A two-dimensional donor in a disc with a magnetic field and a flux line: Temple and Lehmann bounds

In effective atomic units, H = ½(−i∇ + A)² − 1/r acts in the 2D continuum region r < 1.5, with ψ = 0 at r = 1.5. The vector potential A_φ = 2r + 0.5/r describes a uniform field B = 4 and a line of 0.5 flux quanta at the centre. States go as e^(imφ). The wave function is regular at r = 0. Enclose E, the second level with m = −1. Levels are counted within that sector.

Bounds, including intermediate ones, are rounded outwards (lower ones down, upper ones up). Gaps and percentages come from the printed numbers.

If E < ρ ≤ E₃, the third level, then (H − E)(H − ρ) ≥ 0. That gives Temple's E ≥ ⟨H⟩ − variance/(ρ − ⟨H⟩) whenever ⟨H⟩ < ρ. Here ½(m/r + A_φ)² = 0.125/r² − 1 + 2r², so the kinetic energy has angular momentum 1/2. The terms −1 + 2r² are at least −1. Removing the wall at r = 1.5 lowers every level, to the Coulomb level n = 1/2 + 5/2 = 3, so E₃ ≥ −1²/(2·3²) − 1 ≥ −1.056. A share 0.16 of the kinetic energy holds −1/r above its level n = 1, −0.5/0.16. The other 0.84 sees the empty cavity, whose third level exceeds 19.73, so E₃ ≥ 0.84·19.73 − 0.5/0.16 − 1 ≥ 12.44. The tangent 1/r ≤ (3/32)/r² + 8/3 turns the empty cavity's Bessel order 1/2 into 1/4. That function's third positive zero exceeds 9.042, so E₃ ≥ 9.042²/4.5 − 8/3 − 1 ≥ 14.50. Rounding down, take ρ = 14.

Put r = 1.5x and write the radial function as r^(1/2) f(x). On 0 < x < 1,
  Hf = [−4x f″ − 8f′ − (12 + 18x − 81x³)f]/(18x).
The measure is x² dx, and f needs f(1) = 0. The first four basis functions are
  f₁ = 1 − x,  Hf₁ = −(2/9)/x − 1/3 + x + (9/2)x² − (9/2)x³
  f₂ = x − x²,  Hf₂ = −(4/9)/x + 2/3 − (1/3)x + x² + (9/2)x³ − (9/2)x⁴
  f₃ = x² − x³,  Hf₃ = −4/3 + 2x − (1/3)x² + x³ + (9/2)x⁴ − (9/2)x⁵
  f₄ = x³ − x⁴,  Hf₄ = −(8/3)x + (34/9)x² − (1/3)x³ + x⁴ + (9/2)x⁵ − (9/2)x⁶
i, j | ⟨fᵢ, fⱼ⟩ | ⟨fᵢ, Hfⱼ⟩ | ⟨Hfᵢ, Hfⱼ⟩
1, 1 | 1/30 | 53/1890 | 1273/9072
1, 2 | 1/60 | 377/15120 | 16843/90720
2, 2 | 1/105 | 29/1080 | 10699/41580
1, 3 | 1/105 | 7/360 | 827/4620
2, 3 | 1/168 | 113/5040 | 42811/166320
3, 3 | 1/252 | 2/99 | 317027/1081080
1, 4 | 1/168 | 227/15120 | 84521/498960
2, 4 | 1/252 | 188/10395 | 826957/3243240
3, 4 | 1/360 | 359/20790 | 670517/2162160
4, 4 | 1/495 | 12553/810810 | 557519/1621620

The 2×2 secular equation 1008ε² − 8408ε + 3335 = 0 has roots 0.41755 and 7.9238 (rounded up), so E ≤ 7.9238. Lehmann's vector, which maximizes the Temple bound, is near
  f = 3f₁ − 7f₂ = 3 − 10x + 7x²,
  Hf = (22/9)/x − 17/3 + (16/3)x + (13/2)x² − 45x³ + (63/2)x⁴,
with ⟨H⟩ = 1969/252 ≈ 7.813 and variance 30.05. Subtracting 30.05/6.187 ≈ 4.857 gives E ≥ 2.95.
The 3×3 secular equation 2376ε³ − 67920ε² + 393783ε − 151819 = 0 has roots 0.41479, 7.4257 and 20.746 (rounded up), so E ≤ 7.4257. Lehmann's vector is near
  f = 3f₁ − 9f₂ + 4f₃ = 3 − 12x + 13x² − 4x³,
  Hf = (10/3)/x − 37/3 + 14x + (19/6)x² − 50x³ + (117/2)x⁴ − 18x⁵,
with ⟨H⟩ = 889/121 ≈ 7.35 and variance 18.61. Subtracting 18.61/6.65 ≈ 2.80 gives E ≥ 4.55.
The 4×4 secular equation ε⁴ − 69.53458ε³ + 1313.274ε² − 6558.338ε + 2475.148 ≈ 0 has roots 0.41041, 7.1773, 20.063 and 41.885 (rounded up), so E ≤ 7.1773. Lehmann's vector is near
  f = 4f₁ − 2f₂ − 24f₃ + 19f₄ = 4 − 6x − 22x² + 43x³ − 19x⁴,
  Hf = 88/3 − 94x + (862/9)x² − (172/3)x³ − 80x⁴ + (387/2)x⁵ − (171/2)x⁶,
with ⟨H⟩ = 778975/107406 ≈ 7.2526 and variance 1.8737. Subtracting 1.8737/6.7474 ≈ 0.2777 gives E ≥ 6.974.

More polynomials close the gap, which is given relative to Δ = E₃ − E ≈ 10.7:
functions | Ritz upper | Temple with Ritz's vector | Lehmann lower | gap/Δ | seconds
2 | 8.0 | 2.9 | 2.9 | 0.48 | 0.003
3 | 7.5 | 4.5 | 4.5 | 0.28 | 0.004
4 | 7.18 | 6.57 | 6.99 | 0.018 | 0.005
5 | 7.143 | 7.087 | 7.121 | 0.0021 | 0.007
7 | 7.140717 | 7.140543 | 7.140656 | 5.7e-6 | 0.01
9 | 7.14071454 | 7.14071410 | 7.14071440 | 1.3e-8 | 0.01

The lower bound that each floor gives, with four functions (the last is min Hψ/ψ for a polynomial with two nodes):
floor | ρ | Lehmann
free atom | −1.056 | no bound
shared kinetic energy | 12.44 | 6.916
inverse-square tangent | 14.5 | 7.018
local energy | 17.8 | 7.105
At ρ = 14, raising the lower bound from 6.99 to 7.14071440 closes 79% of the 4-function gap.

Local-energy bounds on the same level as the outer wall moves:
outer wall's r | lower | upper
1.05 | 14.604 | 14.605
1.35 | 8.676 | 8.677
1.5 | 7.140 | 7.141
1.95 | 5.071 | 5.072